One qubit and two modes with transverse coupling

With Pauli matrices X, Y, Z and untruncated oscillators a and b, in units of a's quantum,
H = 0.5Z + a†a + 1.5b†b + X(a + a†) + 0.4X(b + b†).
Bound the ground energy E from below, by sums of squares and by constraints on the ground state's moments.

Bounds are rounded outwards (lower ones down, upper ones up). Gaps and percentages come from the printed numbers, unless stated otherwise.

H is real and commutes with Z(−1)^(a†a + b†b). A Ritz state with up to 12 quanta gives E ≤ −1.23916064, which is S ≈ 0.739 below the uncoupled level at −0.500. Dropping the squares A†A with A = X + a and 1.5A†A with A = (4/15)X + b leaves −83/75 + 0.5Z, so E ≥ −1.6067, a gap of 0.50 S.

Any other squares A†A may be dropped too, if what remains acts on the qubit alone. Letting A combine a, a†, b, b† and qubit operators of the same symmetry gives −1.3407, closing 72% of that gap. Further terms in A, the best pair first:
Za and Za†: −1.2726, 91% closed (in their place, the pair with Zb would reach about −1.3279).
Zb and Zb†: −1.2704, 92% closed.

Pruned and rounded, such a certificate is H = R + Σ Qᵢⱼvᵢ†vⱼ, with Q positive semidefinite and given by its lower triangle:
v = (X, iY, a, a†, b, Za, Za†),
Q = [0.663; −0.282, 0.557; 0.435, −0.065, 0.467; 0.065, −0.065, 0, 0.033; 0.4, 0, 0, 0, 1.5; −0.065, 0.435, 0.032, 0, 0, 0.467; −0.065, 0.065, 0, −0.032, 0, 0, 0.033].
Expanding reproduces H's terms with oscillators, here up to adjoints:
Xa: 0.435 + 0.065 + 0.435 + 0.065 = 1
Xb: 0.4
a†a: 0.467 + 0.033 + 0.467 + 0.033 = 1
b†b: 1.5
iYa: 0.065 − 0.065 + 0.065 − 0.065 = 0
Za†a: 2·0.032 − 2·0.032 = 0
What remains is R = −1.286, so E ≥ −1.286. This short version closes 87% of the first gap.

Allowing every A that is linear in the oscillators is the same as minimizing ⟨H⟩ over moments of degree 2 with all ⟨A†A⟩ ≥ 0, and gives −1.2704. An eigenstate also has ⟨[H, O]⟩ = 0, which that optimum violates. Of the most violated cases, these four gain most, with shares from unrounded bounds:
[H, Xa] = −1 − Xa + iYa has the mean 0.084. Imposed alone, it closes 20% of what is left.
[H, iYa] = −Z + Xa − iYa − 2(Za² + Za†a) − 0.8(Zab + Zb†a) has the mean 0.084. Imposed alone, it closes under 1% of what is left.
[H, Xb] = −0.4 − 1.5Xb + iYb has the mean 0.023. Imposed alone, it closes under 1% of what is left.
[H, iYb] = −0.4Z + Xb − 1.5iYb − 2(Zab + Za†b) − 0.8(Zb² + Zb†b) has the mean 0.023. Imposed alone, it closes under 1% of what is left.
A ground state has ⟨O†[H, O]⟩ ≥ 0 as well, since O cannot lower its energy. The cases that limit the fourth moments are
O = a²: ⟨2Xa†²a + 2a†²a²⟩ ≤ 0.
O = ab: ⟨0.4Xa†b†a + Xa†b†b + 2.5a†b†ab⟩ ≤ 0.
O = b²: ⟨0.8Xb†²b + 3b†²b²⟩ ≤ 0.

In the table O runs over the products whose commutator fits the degree, and ⟨Oᵢ†[H, Oⱼ]⟩ is a positive matrix.
constraints | moments | lower bound | gap/S | time
degree 2: squares | 17 | −1.2704 | 0.042 | 10 ms
and [H, O] | 17 | −1.2557 | 0.022 | 10 ms
and O†[H, O] | 17 | −1.2557 | 0.022 | 20 ms
degree 4: squares alone | 75 | −1.2704 | 0.042 | 40 ms
and O†[H, O] for O = a², ab, b² | 75 | −1.2421 | 0.0040 | 40 ms
and [H, O] | 75 | −1.2404 | 0.0017 | 50 ms
and O†[H, O] | 75 | −1.23916147* | 1.1e-6 | 0.1 s
*Proved, but the solver was too inaccurate to tell whether these constraints give more.
Squares of degree 4 alone gain nothing, as their quartic terms cannot cancel. The solver's residuals are bounded with the ground state's ‖aᵏψ‖ ≤ 1 and ‖bᵏψ‖ ≤ (4/15)ᵏ, which follow from taking those powers for O. Maximizing ⟨H⟩ under the last row's constraints gives E ≤ −1.2391581 with no trial state.

With ⟨H⟩ held below the Ritz bound, the sixth row encloses these moments of the equal mixture of ground states:
moment | first row's optimum (uncertified) | proved
⟨Z⟩ | −0.431 | [−0.417, −0.409]
⟨Xa⟩ | −0.867 | [−0.825, −0.819]
⟨Xb⟩ | −0.239 | [−0.2304, −0.2293]
⟨a²⟩ | 0.867 | [0.819, 0.825]
⟨a†a⟩ | 0.781 | [0.708, 0.716]
⟨b†b⟩ | 0.059 | [0.0547, 0.0556]